Moment hierarchy for a compass-type model on a four-coordinated tetragonal net, K = (1, 0.8)

Spins 1/2 with Pauli matrices σ = (X, Y, Z) sit on an infinite four-coordinated tetragonal net. Its 3D cell has four sites (A1 to A4), and A3(0,1,0) is A3 shifted by (0,1,0) cells. Each cell's eight bonds form two symmetry classes:
class 1, K₁ = 1: x-bonds A1–A3, A2–A4; y-bonds A1–A3(0,1,0), A2–A4(−1,0,0) (making chains)
class 2, K₂ = 0.8: z-bonds A1–A2, A1–A4(−1,0,−1), A2–A3(0,1,1), A3–A4 (making chains)
H = Σ K σᵞᵢσᵞⱼ counts each bond once. Here γ is the bond's own axis. Bound the ground-state energy per site, e.

Bounds and proved ranges are rounded outwards (lower ends down, upper ends up). Gaps and percentages come from the printed numbers.

Let k₁, k₂ be the means of ⟨σᵞσᵞ⟩ over each class. Then e = k₁ + 0.8 k₂. A symmetry that permutes the bonds' axes permutes X, Y and Z with them, by a rotation that includes time reversal if the permutation is odd. Squares give a first bound. Products are symmetrized, so that anticommuting strings cancel, and a string outside H is bounded by ±1.
Call A1 site 0 and A3, A3(0,1,0), A2, A4(−1,0,−1) sites 1 to 4, with T₁ = X₀X₁+Y₀Y₂ and T₂ = Z₀Z₃+Z₀Z₄. For V = 2.1 + T₁ + 0.8 T₂,
  0 ≤ V² = 4.41 + 4.2 T₁ + 3.36 T₂ + T₁² + 1.6 T₁T₂ + 0.64 T₂².
On average T₁ = 2k₁, T₂ = 2k₂, T₁² = 2, T₁T₂ = 0 and T₂² ≤ 4, so 8.4 k₁ + 6.72 k₂ ≥ −8.97.
Multiplying by 5/42 gives e ≥ −1.0679.

Any state bounds e from above. These repeat a unit along the given cell vectors, perhaps with commuting or disjoint gates on top, so that interval arithmetic can evaluate them on the infinite lattice.
optimized unit | repeated by | e ≤
four unentangled spins | (1,0,0) (0,1,0) (0,0,1) | −0.8 + 10⁻⁶
four spins with 8 commuting gates exp(−iθSᶻSᶻ), one a bond, in local axes | (1,0,0) (0,1,0) (0,0,1) | −0.9486
one 16-site cluster | (1,2,1) (1,0,1) (1,−1,−1) | −0.9159
one 16-site cluster joined by four 4-site gates | (1,2,1) (1,0,1) (1,−1,−1) | −0.9546

The matrix ⟨P†Q⟩ over any list of operators is positive semidefinite in every state. A ground state averaged over symmetries keeps its energy, so entries can be equated under translations and 8 point operations, and many vanish or coincide by spin symmetries and time reversal. Optimizing over the remaining entries, or moments, is a semidefinite program, whose dual certificate is verified in interval arithmetic. The list is centred on A1, with 1 included, and reach is the sum of an operator's sites' distances from the centre, in bonds. For example, with A1, A3, A3(0,1,0), A2 as sites 0 to 3, the matrix's real part includes
P \ Q | X₀ | X₁ | iY₀Z₃ | iZ₀Y₂
X₀ | 1 | k₁ | −k₂ | k₁
X₁ | k₁ | 1 | 0 | 0
iY₀Z₃ | −k₂ | 0 | 1 | 0
iZ₀Y₂ | k₁ | 0 | 0 | 1

rung | operators added (how many) | moments | e ≥ | relative gap to −0.9546 | uncertified k₁, k₂ | seconds
1 | X, Y, Z to reach 1 (15); H's own bond strings to reach 1 (4) | 3 | −1.0678 | 12% | −0.47, −0.75 | <0.1
2 | X, Y, Z to reach 6 (747); H's own bond strings to reach 9 (220) | 837 | −1.0678 | 12% | −0.47, −0.75 | 1
3 | other Pauli strings on bonds to reach 9 (1760) | 885 | −0.9948 | 4.2% | −0.39, −0.76 | 1
4 | products of spins two steps apart to reach 4 (504) | 1240 | −0.9942 | 4.1% | −0.39, −0.75 | 2
5 | three-spin products to reach 4 (540) | 1395 | −0.9698 | 1.6% | −0.36, −0.76 | 3
6 | H's own bond strings to reach 11 (384); other Pauli strings on bonds to reach 11 (3072); products of spins two steps apart to reach 8 (3393); three-spin products to reach 7 (1836) | 3667 | −0.9678 | 1.4% | −0.35, −0.77 | 36
Three-spin products live on connected triples.

Starting from rung 5's −0.9698, each group of operators is either dropped or extended by one shell, and the extensions' gains were used to choose rung 6:
operators | e ≥ if dropped | next reach (how many) | moments | e ≥ if extended
X, Y, Z | −0.9705 | not run | – | –
H's own bond strings | −0.9728 | 11 (384) | 2163 | −0.9692
other Pauli strings on bonds | −0.9706 | 11 (3072) | 1408 | −0.9697
products of spins two steps apart | −0.9710 | 6 (1503) | 1619 | −0.9690
three-spin products | −0.9942 | 5 (864) | 1537 | −0.9694
Dropping three-spin products costs most, 0.0244 or 161% of that rung's gap. Of the extensions that were run, that of products of spins two steps apart gains most, 0.0008 or 5.3% of that rung's gap. Adding other Pauli strings on bonds gained 0.073 at first, but only 0.0008 of that is lost by dropping them now.

Rung 6 raises the −1.0679 worked out above to −0.9678, with a separate certificate that isn't printed. So −0.9678 ≤ e ≤ −0.9546, which is 0.1546 to 0.1678 below the unentangled state's −0.8. Diagonalizing 16 sites with periods (1,1,2) (1,1,0) (1,−1,0) gives an uncertified −0.9763, which the lower bound rules out for the infinite lattice. Minimizing and maximizing a mean under rung 5 and e ≤ −0.9546 bounds it too.
symmetry-averaged mean | rung 6, uncertified | best trial state | proved range
k₁ | −0.354 | −0.304 | −0.462 to −0.248
k₂ | −0.768 | −0.813 | −0.883 to −0.616

At other values of K₂, rung 5 and a state with commuting gates, its repeating unit and angles chosen afresh for each row, give these bounds, beside the rung's uncertified means:
K₂ | e ≥ | e ≤ | relative gap | k₁ | k₂
0.2 | −0.6744 | −0.6324 | 6.6% | −0.63 | −0.20
0.4 | −0.7322 | −0.6547 | 12% | −0.58 | −0.39
0.6 | −0.8315 | −0.7907 | 5.2% | −0.47 | −0.60
1 | −1.1326 | −1.1211 | 1.0% | −0.28 | −0.85
1.2 | −1.3087 | −1.3019 | 0.52% | −0.23 | −0.90
1.6 | −1.6801 | −1.6771 | 0.18% | −0.16 | −0.95